A lower bound worked in full for HAsPH, (4e, 4o)

The model geometry is planar Cs, with these bond lengths in Å: As–P 2.13; P–H1 1.44; As–H2 1.53. Angles: H1–P–As 93°, H2–As–P 93°. Dihedral: H1–P–As–H2 180°. H is the Coulomb Hamiltonian of 4 electrons in the 4 natural orbitals of a ¹A′ CASSCF/def2-SVP solution, with 23 inner orbitals (18 a′, 5 a″) kept full.

Orbitals (Cs labels; main atomic weights):
1 (a′): σ(As–P); P 3p 49%, As 4p 48%
2 (a″): π(As–P); P 3p 50%, As 4p 49%
3 (a″): π*(As–P); As 4p 50%, P 3p 50%
4 (a′): σ*(As–P); As 4p 42%, P 3p 38%

With E_pq = Σ_σ a†_pσ a_qσ, and leaving out the constant energy of the nuclei and inner orbitals, H = Σ h_pq E_pq + ½ Σ (pq|rs)(E_pq E_rs − δ_qr E_ps). The integrals below, rounded to whole millihartrees (mEh), define this finite model, whose lower bounds say nothing about the continuum. Those not related to them by permutation symmetry are zero.
h₁₁ = −1493, h₂₂ = −1304, h₃₃ = −1140, h₄₄ = −1023, h₁₄ = 35, h₂₃ = −25
(11|11) = 406, (22|22) = 327, (33|33) = 330, (44|44) = 393, (11|22) = 330, (11|33) = 321, (11|44) = 389, (22|33) = 322, (22|44) = 330, (33|44) = 329
(12|12) = 22, (13|13) = 10, (14|14) = 89, (23|23) = 98, (24|24) = 17, (34|34) = 21
(11|14) = −14, (11|23) = 8, (12|13) = 1, (12|24) = −1, (12|34) = −18, (13|24) = −9, (13|34) = −1, (14|22) = −11, (14|23) = −73, (14|33) = −9, (14|44) = −13, (22|23) = 10, (23|33) = 8, (23|44) = 8

Enclose its lowest singlet energy E by a trial state and a certificate short enough to check.

Energy bounds are rounded outwards (lower ones down, upper ones up), and floors on eigenvalues and the certificate's constant are rounded down. Gaps come from the printed energies.

The determinant Φ with occupations |2200⟩ has E₀ = 2h₁₁ + 2h₂₂ + (11|11) + (22|22) + 4(11|22) − 2(12|12) = −3585. These orthogonal functions have its spin:
E₃₂²Φ/2, with coupling to Φ (23|23) = 98, lies −2h₂₂ + 2h₃₃ − (22|22) + (33|33) − 4(11|22) + 4(11|33) + 2(12|12) − 2(13|13) = 319 above it
E₃₂E₄₁Φ, with squared norm 4 and coupling to Φ −2(13|24) + 4(14|23) = −274
E₄₁²Φ/2, with coupling to Φ (14|14) = 89
E₃₁²E₄₂²Φ/4, with coupling to Φ 0
On Φ and these, H − E₀ has the lower triangle [0; 98, 319; −274, −256, 3192; 89, 0, −256, 937; 0, 89, −274, 98, 1256]. The coefficients 1, −0.23, 0.06, −0.08, 0.03 give E ≤ −3585 − 49.8683/1.0746 ≤ −3631.40. Full CI, which is numerically exact, gives E ≤ −3632.818, so the correlation energy E₀ − E is 47.818 mEh.

On 4 electrons, H is a sum over pairs of K = (h + h′)/3 + v, where h and h′ act on the pair's two electrons and v is their repulsion. A singlet has on average 3 singlet and 3 triplet pairs. Each costs at least K's lowest eigenvalue for its spin (the D condition). The normalized pair 11 has 2×(−1493)/3 + 406 = −589.3, and 12 has (−1493 − 1304)/3 + 330 ± 22. Here are K's blocks, as rounded lower triangles, each with a floor on its eigenvalues that was proved by exact elimination.
Singlet 11, 14, 22, 23, 33, 44: [−589.3; −3.3, −360.7; 22.0, −1.4, −542.3; 1.4, −27.0, 2.4, −394.7; 10.0, −1.4, 98.0, −0.5, −430.0; 89.0, −1.9, 17.0, 0, 21.0, −289.0] ≥ −621.4
Singlet 12, 13, 24, 34: [−580.3; 0.7, −546.7; −0.3, −91.0, −428.7; −82.0, 1.7, −0.3, −371.0] ≥ −608.7
Triplet 12, 13, 24, 34: [−624.3; −1.3, −566.7; −1.7, 55.0, −462.7; 64.0, −3.7, −0.3, −413.0] ≥ −642.3
Triplet 14, 23: [−538.7; −9.0, −590.7] ≥ −592.3
So E ≥ −3×621.4 − 3×642.3 = −3791.1, a gap of 331% of the correlation energy.

Holes give the Q condition. The full shell has the Fock elements F₁₁ = −1493 + 406 + 2×330 − 22 + 2×321 − 10 + 2×389 − 89 = 872, F₂₂ = −1304 + 327 + 2×330 − 22 + 2×322 − 98 + 2×330 − 17 = 850, F₃₃ = −1140 + 330 + 2×321 − 10 + 2×322 − 98 + 2×329 − 21 = 1005, F₄₄ = −1023 + 393 + 2×389 − 89 + 2×330 − 17 + 2×329 − 21 = 1339, F₁₄ = −30 and F₂₃ = 24, and the energy tr(h + F) = −894. Its 4 holes have −F for h and the same repulsion, and form 3 singlet and 3 triplet pairs.
Singlet 11, 14, 22, 23, 33, 44: [−175.3; −5.7, −259.0; 22.0, −1.4, −239.7; 1.4, −27.0, 2.8, −198.3; 10.0, −1.4, 98.0, 0, −340.0; 89.0, −4.2, 17.0, 0, 21.0, −499.7] ≥ −524.3
Singlet 12, 13, 24, 34: [−222.0; 1.0, −294.7; −2.0, −91.0, −382.7; −82.0, 0, 0, −431.3] ≥ −459.7
Triplet 12, 13, 24, 34: [−266.0; −1.0, −314.7; 0, 55.0, −416.7; 64.0, −2.0, 0, −473.3] ≥ −491.6
Triplet 14, 23: [−437.0; −9.0, −394.3] ≥ −438.9
So E ≥ −894 − 3×524.3 − 3×491.6 = −3941.7, a gap of 646%.

Subtracting squares first does better. Let γ_pq = ⟨E_pq⟩ and Γ_pq,rs = Σ_στ ⟨a†_pσ a†_qτ a_sτ a_rσ⟩ = Γ_qp,sr = Γ_rs,pq in a real state, so that ⟨H⟩ = Σ h_pq γ_pq + ½ Σ (pr|qs) Γ_pq,rs. ‖B‖² is ⟨B†B⟩ summed over any spin components, and P†_pq = a†_p↑a†_q↓ + a†_q↑a†_p↓ (one term if p = q).
s₁ = ‖E₁₄ − 0.52E₂₃ − 0.26E₃₂ + 0.17E₄₁‖² = 0.0289γ₁₁ + 0.0676γ₂₂ + 0.2704γ₃₃ + γ₄₄ + 1.0289Γ₁₄,₄₁ + 0.338Γ₂₃,₃₂ + 0.34Γ₁₁,₄₄ − 0.6968Γ₁₂,₄₃ − 1.1284Γ₁₃,₄₂ + 0.2704Γ₂₂,₃₃
s₂ = ‖E₁₂ − 0.43E₄₃ + 0.11E₁₃‖² = γ₂₂ + 0.197γ₃₃ + 0.22γ₂₃ + Γ₁₂,₂₁ + 0.0121Γ₁₃,₃₁ + 0.1849Γ₃₄,₄₃ + 0.22Γ₁₂,₃₁ − 0.86Γ₁₃,₂₄ − 0.0946Γ₁₃,₃₄
s₃ = ‖P†₁₁ + 0.96P†₂₂ + 0.24P†₃₃ + 0.14P†₄₄‖² = 1.9988 − γ₁₁ − 0.9216γ₂₂ − 0.0576γ₃₃ − 0.0196γ₄₄ + 0.5Γ₁₁,₁₁ + 0.4608Γ₂₂,₂₂ + 0.0288Γ₃₃,₃₃ + 0.0098Γ₄₄,₄₄ + 0.96Γ₁₁,₂₂ + 0.24Γ₁₁,₃₃ + 0.14Γ₁₁,₄₄ + 0.2304Γ₂₂,₃₃ + 0.1344Γ₂₂,₄₄ + 0.0336Γ₃₃,₄₄
s₄ = ‖P†₂₂ − P†₁₁ + 0.21P†₃₃ − 0.08P†₄₄‖² = 2.0505 − γ₁₁ − γ₂₂ − 0.0441γ₃₃ − 0.0064γ₄₄ + 0.5Γ₁₁,₁₁ + 0.5Γ₂₂,₂₂ + 0.02205Γ₃₃,₃₃ + 0.0032Γ₄₄,₄₄ − Γ₁₁,₂₂ − 0.21Γ₁₁,₃₃ + 0.08Γ₁₁,₄₄ + 0.21Γ₂₂,₃₃ − 0.08Γ₂₂,₄₄ − 0.0168Γ₃₃,₄₄
s₅ = ‖E₁₃ − 0.11E₁₂ + 0.01E₄₃‖² = 0.0121γ₂₂ + 1.0001γ₃₃ − 0.22γ₂₃ + 0.0121Γ₁₂,₂₁ + Γ₁₃,₃₁ + 0.0001Γ₃₄,₄₃ − 0.22Γ₁₂,₃₁ − 0.0022Γ₁₃,₂₄ + 0.02Γ₁₃,₃₄
s₆ = ‖E₂₃ + 0.57E₁₄ + 0.14E₃₂ − 0.06E₄₁‖² = 0.0036γ₁₁ + 0.0196γ₂₂ + γ₃₃ + 0.3249γ₄₄ + 0.3285Γ₁₄,₄₁ + 1.0196Γ₂₃,₃₂ − 0.0684Γ₁₁,₄₄ + 0.0396Γ₁₂,₄₃ + 1.1232Γ₁₃,₄₂ + 0.28Γ₂₂,₃₃
s₇ = ‖P†₁₁ − 0.95P†₁₄‖² = 2.805 − 1.9025γ₁₁ − 0.9025γ₄₄ + 1.9γ₁₄ + 0.5Γ₁₁,₁₁ + 0.9025Γ₁₄,₁₄ + 0.9025Γ₁₄,₄₁ − 1.9Γ₁₁,₁₄
s₈ = ‖P†₂₃ + 0.88P†₂₂‖² = 2.7744 − 1.7744γ₂₂ − γ₃₃ − 1.76γ₂₃ + 0.3872Γ₂₂,₂₂ + Γ₂₃,₂₃ + Γ₂₃,₃₂ + 1.76Γ₂₂,₂₃

In ⟨H⟩ − 182s₁ − 58.6s₂ − 47s₃ − 25s₄ − 46.4s₅ − 33s₆ − 2.6s₇ − 2.1s₈, these coefficients change:
constant: −1.9988×47 − 2.0505×25 − 2.805×2.6 − 2.7744×2.1 ≥ −158.33
γ₁₁: −1493 − 0.0289×182 + 47 + 25 − 0.0036×33 + 1.9025×2.6 ≈ −1421.43
γ₂₂: −1304 − 0.0676×182 − 58.6 + 0.9216×47 + 25 − 0.0121×46.4 − 0.0196×33 + 1.7744×2.1 = −1304.07
γ₃₃: −1140 − 0.2704×182 − 0.197×58.6 + 0.0576×47 + 0.0441×25 − 1.0001×46.4 − 33 + 2.1 ≈ −1274.25
γ₄₄: −1023 − 182 + 0.0196×47 + 0.0064×25 − 0.3249×33 + 0.9025×2.6 ≈ −1212.29
γ₁₄: 70 − 1.9×2.6 = 65.06
γ₂₃: −50 − 0.22×58.6 + 0.22×46.4 + 1.76×2.1 ≈ −48.99
Γ₁₁,₁₁: 203 − 0.5×47 − 0.5×25 − 0.5×2.6 = 165.7
Γ₁₂,₂₁: 22 − 58.6 − 0.0121×46.4 ≈ −37.16
Γ₁₃,₃₁: 10 − 0.0121×58.6 − 46.4 ≈ −37.11
Γ₁₄,₁₄: 389 − 0.9025×2.6 ≈ 386.65
Γ₁₄,₄₁: 89 − 1.0289×182 − 0.3285×33 − 0.9025×2.6 ≈ −111.45
Γ₂₂,₂₂: 163.5 − 0.4608×47 − 0.5×25 − 0.3872×2.1 ≈ 128.53
Γ₂₃,₂₃: 322 − 2.1 = 319.9
Γ₂₃,₃₂: 98 − 0.338×182 − 1.0196×33 − 2.1 ≈ 0.74
Γ₃₃,₃₃: 165 − 0.0288×47 − 0.02205×25 ≈ 163.1
Γ₃₄,₄₃: 21 − 0.1849×58.6 − 0.0001×46.4 ≈ 10.16
Γ₄₄,₄₄: 196.5 − 0.0098×47 − 0.0032×25 ≈ 195.96
Γ₁₁,₁₄: −28 + 1.9×2.6 = −23.06
Γ₁₁,₂₂: 22 − 0.96×47 + 25 = 1.88
Γ₁₁,₃₃: 10 − 0.24×47 + 0.21×25 = 3.97
Γ₁₁,₄₄: 89 − 0.34×182 − 0.14×47 − 0.08×25 + 0.0684×33 ≈ 20.8
Γ₁₂,₃₁: 2 − 0.22×58.6 + 0.22×46.4 ≈ −0.68
Γ₁₂,₄₃: −146 + 0.6968×182 − 0.0396×33 ≈ −20.49
Γ₁₃,₂₄: −36 + 0.86×58.6 + 0.0022×46.4 ≈ 14.5
Γ₁₃,₃₄: −2 + 0.0946×58.6 − 0.02×46.4 ≈ 2.62
Γ₁₃,₄₂: −146 + 1.1284×182 − 1.1232×33 ≈ 22.3
Γ₂₂,₂₃: 20 − 1.76×2.1 ≈ 16.3
Γ₂₂,₃₃: 98 − 0.2704×182 − 0.2304×47 − 0.21×25 − 0.28×33 ≈ 23.47
Γ₂₂,₄₄: 17 − 0.1344×47 + 0.08×25 ≈ 12.68
Γ₃₃,₄₄: 21 − 0.0336×47 + 0.0168×25 ≈ 19.84
Sharing each, unrounded, among its equal moments gives new integrals, and a new K.
Singlet 11, 14, 22, 23, 33, 44: [−616.22; −0.97, −602.70; 1.88, −1.41, −612.32; 1.41, −27.00, −0.02, −538.80; 3.97, −1.41, 23.47, −0.23, −523.31; 20.80, −3.05, 12.68, 0, 19.84, −416.28] ≥ −618.60
Singlet 12, 13, 24, 34: [−615.66; −0.51, −614.67; −1.16, 18.40, −491.79; −19.24, 3.15, −0.16, −489.69] ≥ −618.57
Triplet 12, 13, 24, 34: [−541.34; 0.18, −540.45; −0.84, −3.90, −525.79; 1.24, −0.54, −0.16, −510.01] ≥ −541.45
Triplet 14, 23: [−379.81; −9.00, −540.28] ≥ −540.79
So E ≥ −158.33 − 3×618.60 − 3×541.45 = −3638.48, a gap of 12%, and with the short trial state −3638.48 ≤ E ≤ −3631.40.

What each square buys, with the weights optimized afresh each time:
square | E ≥ with those up to it | E ≥ with all but it
s₁ | −3709.0 | −3746.7
s₂ | −3685.9 | −3698.7
s₃ | −3661.2 | −3683.8
s₄ | −3654.4 | −3658.2
s₅ | −3644.7 | −3653.5
s₆ | −3640.2 | −3642.9
s₇ | −3639.1 | −3639.6
s₈ | −3638.2 | −3639.1

A semidefinite program over all squares of aa, a†a† and a†a (DQG) certifies −3634.326 (a gap of 3.2%, in 0.02 s). Adding T1 and T2′, the sums of two squares of cubic operators whose three-electron terms cancel, gives −3632.887 (a gap of 0.14%, in 0.04 s).